Free energy of a lattice gas with plaquette interactions

Each site of the infinite square lattice is empty (0) or occupied (1). Every 2×2 block has Boltzmann weight 1 with no particle, three particles or four particles; 2 with just an adjacent pair or just a diagonal pair; and is otherwise forbidden. Bound κ = lim Z^(1/N), where Z sums these weights on a rectangle of N sites with free boundaries. The free energy per site is −kT ln κ.

Bounds are rounded outwards (lower ones down, upper ones up), and the gaps between them come from the printed numbers.

Let λₙ and μₙ be the growth factors of Z per row on an open strip and on a cylinder, with rows of n sites. Building Z column by column instead uses a matrix S that is symmetric, because the weights are mirror symmetric. Rayleigh's principle for S, with half of a strip as trial vector, gives κ^(n−m) ≥ λₙ/λₘ for odd m < n, and tr Sⁿ gives κⁿ ≤ μₙ for even n (Calkin–Wilf).

Each growth factor is the top eigenvalue of a transfer matrix T. Rows equivalent under spatial symmetry form one class, as do those joined by a slash, which continue alike. Entry (i, j) sums the weights of all rows of class j that can follow one of class i. Rows that are forbidden, or that nothing can follow, are left out.

Strip of 1, on 0, 1: T = [1 1; 1 1], so λ₁ = 2.
Strip of 2, on 00, 01, 11: T = [1 0 2; 0 4 1; 2 2 1] has the characteristic factor x³ − 6x² + 3x + 14, so λ₂ ≈ 4.7466.
Cylinder of 2, joined both ways round, on 00, 01, 11: T = [1 0 4; 0 8 1; 4 2 1] has the characteristic factor x³ − 10x² − x + 122, so μ₂ ≈ 8.3834.
Strip of 3, on 000, 001, 010/101, 011, 111: T = [1 0 0 0 4; 0 2 0 4 2; 0 0 8 4 1; 0 4 4 3 1; 4 4 2 2 1] maps (9, 18, 42, 31, 24) to (105, 208, 484, 357, 278), so 357/31 ≤ λ₃ ≤ 105/9. Numerically, λ₃ ≈ 11.532.
Cylinder of 3, on 000, 001, 011, 111: T = [1 0 0 8; 0 4 8 2; 0 8 8 1; 8 6 3 1] maps (21, 40, 48, 38) to (325, 620, 742, 590), so 742/48 ≤ μ₃ ≤ 590/38. Numerically, μ₃ ≈ 15.481.
Strip of 4, on 0000, 0001, 0010, 0011, 0101, 0110, 0111, 1001, 1011, 1111: T = [1 0 0 0 0 0 0 0 0 8; 0 2 0 0 0 0 8 0 0 4; 0 0 4 2 0 0 4 0 8 2; 0 0 2 10 0 0 2 0 4 2; 0 0 0 0 16 4 4 0 8 1; 0 0 0 0 8 4 4 8 4 1; 0 8 4 2 4 2 3 4 3 1; 0 0 0 0 0 8 8 4 0 2; 0 0 8 4 8 2 3 0 6 1; 8 8 4 4 2 1 2 2 2 1] maps (6, 11, 18, 14, 43, 32, 25, 21, 32, 20) to (166, 302, 496, 394, 1192, 888, 699, 580, 895, 558), so 302/11 ≤ λ₄ ≤ 394/14. Numerically, λ₄ ≈ 27.806.
Cylinder of 4, on 0000, 0001, 0011, 0101, 0111, 1111: T = [1 0 0 0 0 16; 0 4 0 0 16 4; 0 0 20 0 8 2; 0 0 0 32 16 1; 0 16 8 8 9 1; 16 16 8 2 4 1] maps (5, 10, 9, 41, 19, 12) to (197, 392, 356, 1628, 743, 482), so 743/19 ≤ μ₄ ≤ 482/12. Numerically, μ₄ ≈ 39.524.
Cylinder of 6, on 000000, 000001, 000011, 000101, 000111, 001001, 001011, 001111, 010101, 010111, 011011, 011111, 111111: T = [1 0 0 0 0 0 0 0 0 0 0 0 64; 0 4 0 0 0 0 0 0 0 0 0 64 16; 0 0 4 0 0 0 0 64 0 0 0 32 8; 0 0 0 16 4 0 0 0 0 64 0 48 4; 0 0 0 4 68 0 0 32 0 16 0 20 4; 0 0 0 0 0 16 0 16 0 0 64 32 4; 0 0 0 0 0 0 88 20 0 32 16 24 2; 0 0 64 0 32 8 40 24 0 8 8 12 2; 0 0 0 0 0 0 0 0 128 96 48 24 1; 0 0 0 64 16 0 64 8 32 44 20 17 1; 0 0 0 0 0 64 64 16 32 40 24 16 1; 0 64 32 48 20 16 48 12 8 17 8 11 1; 64 96 48 24 24 12 24 12 2 6 3 6 1] maps (3, 5, 5, 10, 6, 9, 11, 8, 36, 19, 19, 13, 10) to (643, 1012, 1028, 2064, 1308, 1944, 2372, 1696, 7666, 4103, 3994, 2764, 2095), so 1012/5 ≤ μ₆ ≤ 1308/6. Numerically, μ₆ ≈ 213.16.

Each eigenvalue lies between a Rayleigh quotient and the largest ratio (Tv)ᵢ/vᵢ of a positive vector (Collatz–Wielandt), and what follows uses those enclosures unrounded, or the exact values. The table skips some odd n, takes the best m, and gives the least gap so far in ln κ over the estimated entropy, Δ ≈ 0.41 per site.
n | m | κ ≥ | κ ≤ | gap/Δ | time
2 | 1 | 2.3732 | 2.8955 | 49% | <0.01 s
3 | 1 | 2.4012 | – | 46% | <0.01 s
4 | 3 | 2.4112 | 2.5074 | 9.5% | <0.01 s
5 | 3 | 2.4201 | – | 8.6% | <0.01 s
6 | 5 | 2.4245 | 2.4441 | 2.0% | <0.01 s
8 | 7 | 2.4287 | 2.4333 | 0.46% | <0.01 s
10 | 9 | 2.4300 | 2.4312 | 0.12% | 0.01 s
12 | 11 | 2.43045 | 2.43078 | 0.033% | 0.03 s
14 | 13 | 2.430586 | 2.430676 | 0.0090% | 0.1 s
16 | 15 | 2.430626 | 2.430654 | 0.0028% | 0.6 s

Altogether 0.888148 ≤ ln κ ≤ 0.888161. With all weights raised to the powers 1 ∓ 0.01, μ₁₆ gives κ ≤ 2.419164 and κ ≤ 2.442247. As ln κ is convex in that power, chords to κ ≥ 2.430626 bound its slope, the mean log weight per site: 0.4726 ≤ ⟨ln w⟩ ≤ 0.4770. So the entropy has 0.4111 ≤ ln κ − ⟨ln w⟩ ≤ 0.4156.